Cutting a seven-site cluster with 14 bonds into fragments: lower bounds in the Hubbard model

The seven sites have one orbital each, and the 14 bonds are 1–2–…–7, 1–7, 2–4, 2–6, 3–6, 3–7, 4–6, 4–7 and 5–7. The Hamiltonian is H = −t Σ hᵢⱼ + U Σ nᵢ↑nᵢ↓, where hᵢⱼ = Σσ (c†ᵢσ cⱼσ + h.c.) hops along a bond. Here t = 1 and U = 2, so energies are in units of t.

We bound E₀, the lowest energy of this finite lattice model with six electrons, using interacting pieces of at most six sites.

Bounds are rounded outwards (lower ones down, upper ones up), unless marked “about”. Gaps and percentages come from the printed numbers.

From above, the best determinant found, which breaks spin symmetry with |n↑ − n↓| up to 0.37, gives −7.929 and a Lanczos vector of spin 0 over 1225 determinants gives E₀ ≤ −8.286, with a hopping energy of −10.3. For a lower bound, put xᵢ = nᵢ − 1 and qᵢ = xᵢ²/2. Since Σxᵢ = −1, the on-site terms equal 2Σqᵢ − 1, and any multiple μ(Σxᵢ + 1) can be subtracted. If H is cut into pieces, E₀ is at least the sum of their lowest eigenvalues, each taken over all electron numbers N and spins S (Anderson's bound).

Start with the stars (a site and its neighbours). A piece that lies inside a larger one is dropped. Each term is shared equally among those of the four pieces that contain it. Here μ = 0, which leaves a constant of −1.

piece | how many | N, S | energy ≥
−(1/2)(h₁₂ + h₂₃ + h₂₄ + h₂₆) − (1/3)(h₃₄ + h₃₆ + h₄₆) + (2/3)(q₁ + q₂ + q₃ + q₄ + q₆) | 1 | 4, 0 | −2.043
−(1/2)(h₁₂ + h₁₇) + (2/3)(q₁ + q₂ + q₇) | 1 | 3, 1/2 | −1.052
−(1/2)(h₁₇ + h₃₇ + h₄₅ + h₄₇ + h₅₆ + h₅₇ + h₆₇) − (1/3)(h₃₄ + h₃₆ + h₄₆) + (2/3)(q₁ + q₃ + q₄ + q₆ + q₇) + q₅ | 1 | 5, 1/2 | −2.713
−(1/2)(h₂₃ + h₂₄ + h₂₆ + h₃₇ + h₄₅ + h₄₇ + h₅₆ + h₅₇ + h₆₇) − (1/3)(h₃₄ + h₃₆ + h₄₆) + (2/3)(q₂ + q₃ + q₄ + q₆ + q₇) + q₅ | 1 | 4, 0 | −3.196

So E₀ ≥ −1 − 2.043 − 1.052 − 2.713 − 3.196 = −10.004. The pieces' ground states disagree: ⟨h₅₇⟩ is 0.39 in {1, 3, 4, 5, 6, 7} but 1.31 in {2, 3, 4, 5, 6, 7} (the symmetry-averaged trial state has 1.09), and ⟨q₃⟩ is 0.128 in {1, 3, 4, 5, 6, 7} but 0.268 in {1, 2, 3, 4, 6} (the trial state has 0.216). Moving a little of a term to the piece where it contributes the higher energy raises the sum.

The next table tunes the shares, then adds a free-electron piece that spans the whole graph (its minimum is −Σ|one-electron levels|), and then lets overlapping pieces trade terms Sᵢ·Sⱼ, xᵢxⱼ and longer hops that cancel in the sum. Each entry has its own tuned μ.

pieces | how many | sites in each | equal | tuned | free piece | trades | gap/hopping energy | seconds
bonds | 14 | 2 | −22.940 | −22.656 | −9.854 | −9.854 | 15% | 1.0
stars | 4 | 3–6 | −9.944 | −9.418 | −8.773 | −8.619 | 3.2% | 11
connected triples | 26 | 3 | −17.157 | −15.062 | −9.539 | −9.290 | 9.7% | 4.7
triangles and squares | 13 | 3–4 | −15.088 | −13.917 | −9.489 | −9.234 | 9.2% | 2.1
connected sets of four | 30 | 4 | −13.834 | −10.445 | −8.992 | −8.825 | 5.2% | 11
fused triangles and squares (joined in pairs where they share a bond) | 12 | 4–5 | −11.536 | −9.938 | −8.947 | −8.701 | 4.0% | 4.8

For the stars, the three steps remove 32%, 39% and 9% of the equal shares' gap. Without the free piece, the tuned bonds, connected triples and triangles and squares do worse than simply dropping U, which gives about −10.78.

Here is a whole certificate on the stars, with the shares from the column “free piece” rounded. Here μ = 0.03, which leaves a constant of −1.03. A piece's slack is its mean in the trial state less its bound.

piece | copies | N, S | energy ≥ | slack
−0.01(h₁₂ + h₃₄ + h₃₆ + h₄₆) − 0.02(h₂₃ + h₂₄ + h₂₆) + 0.03q₁ + 0.16q₂ + 0.04q₃ + 0.01(q₄ + q₆) + 0.01x₂ | 1 | 4, 0 | −0.046 | 0.018
−0.18h₁₂ − 0.22h₁₇ + 1.88q₁ + 0.07q₂ + 0.16q₇ − 0.43x₁ − 0.02x₂ − 0.04x₇ | 1 | 4, 0 | −0.265 | 0.137
−0.04(h₁₇ + h₄₇ + h₆₇) − 0.01(h₃₄ + h₃₆) − 0.02h₃₇ − 0.03(h₄₅ + h₄₆ + h₅₆) − 0.06h₅₇ + 0.09q₁ + 0.01q₃ + 0.06(q₄ + q₆) + 0.08q₅ + 0.29q₇ + 0.01(x₁ + x₄ + x₆) − 0.02x₅ + 0.02x₇ | 1 | 6, 0 | −0.148 | 0.019
−0.4h₂₃ − 0.36(h₂₄ + h₂₆ + h₃₇) − 0.66(h₃₄ + h₃₆) − 0.72(h₄₅ + h₅₆ + h₅₇) − 0.77h₄₆ − 0.48(h₄₇ + h₆₇) + 1.77q₂ + 1.95q₃ + 1.93(q₄ + q₆) + 1.92q₅ + 1.55q₇ − 0.1(x₂ + x₇) + 0.2x₃ + 0.15(x₄ + x₆) − 0.18x₅ | 1 | 5, 1/2 | −2.886 | 0.167
−0.81h₁₂ − 0.74h₁₇ − 0.58h₂₃ − 0.62(h₂₄ + h₂₆ + h₃₇) − 0.32(h₃₄ + h₃₆) − 0.25(h₄₅ + h₅₆) − 0.19h₄₆ − 0.48(h₄₇ + h₆₇) − 0.22h₅₇ + 0.39x₁ + 0.08x₂ − 0.23x₃ − 0.19(x₄ + x₆) + 0.17x₅ + 0.09x₇ | 1 | free | −4.420 | 0.168

So E₀ ≥ −1.03 − 0.046 − 0.265 − 0.148 − 2.886 − 4.420 = −8.795. The slacks add up to 0.509, which is this certificate's gap, and 33% of that lies in the free piece. The best entry in the table of all the cuts gives −8.619 ≤ E₀ ≤ −8.286.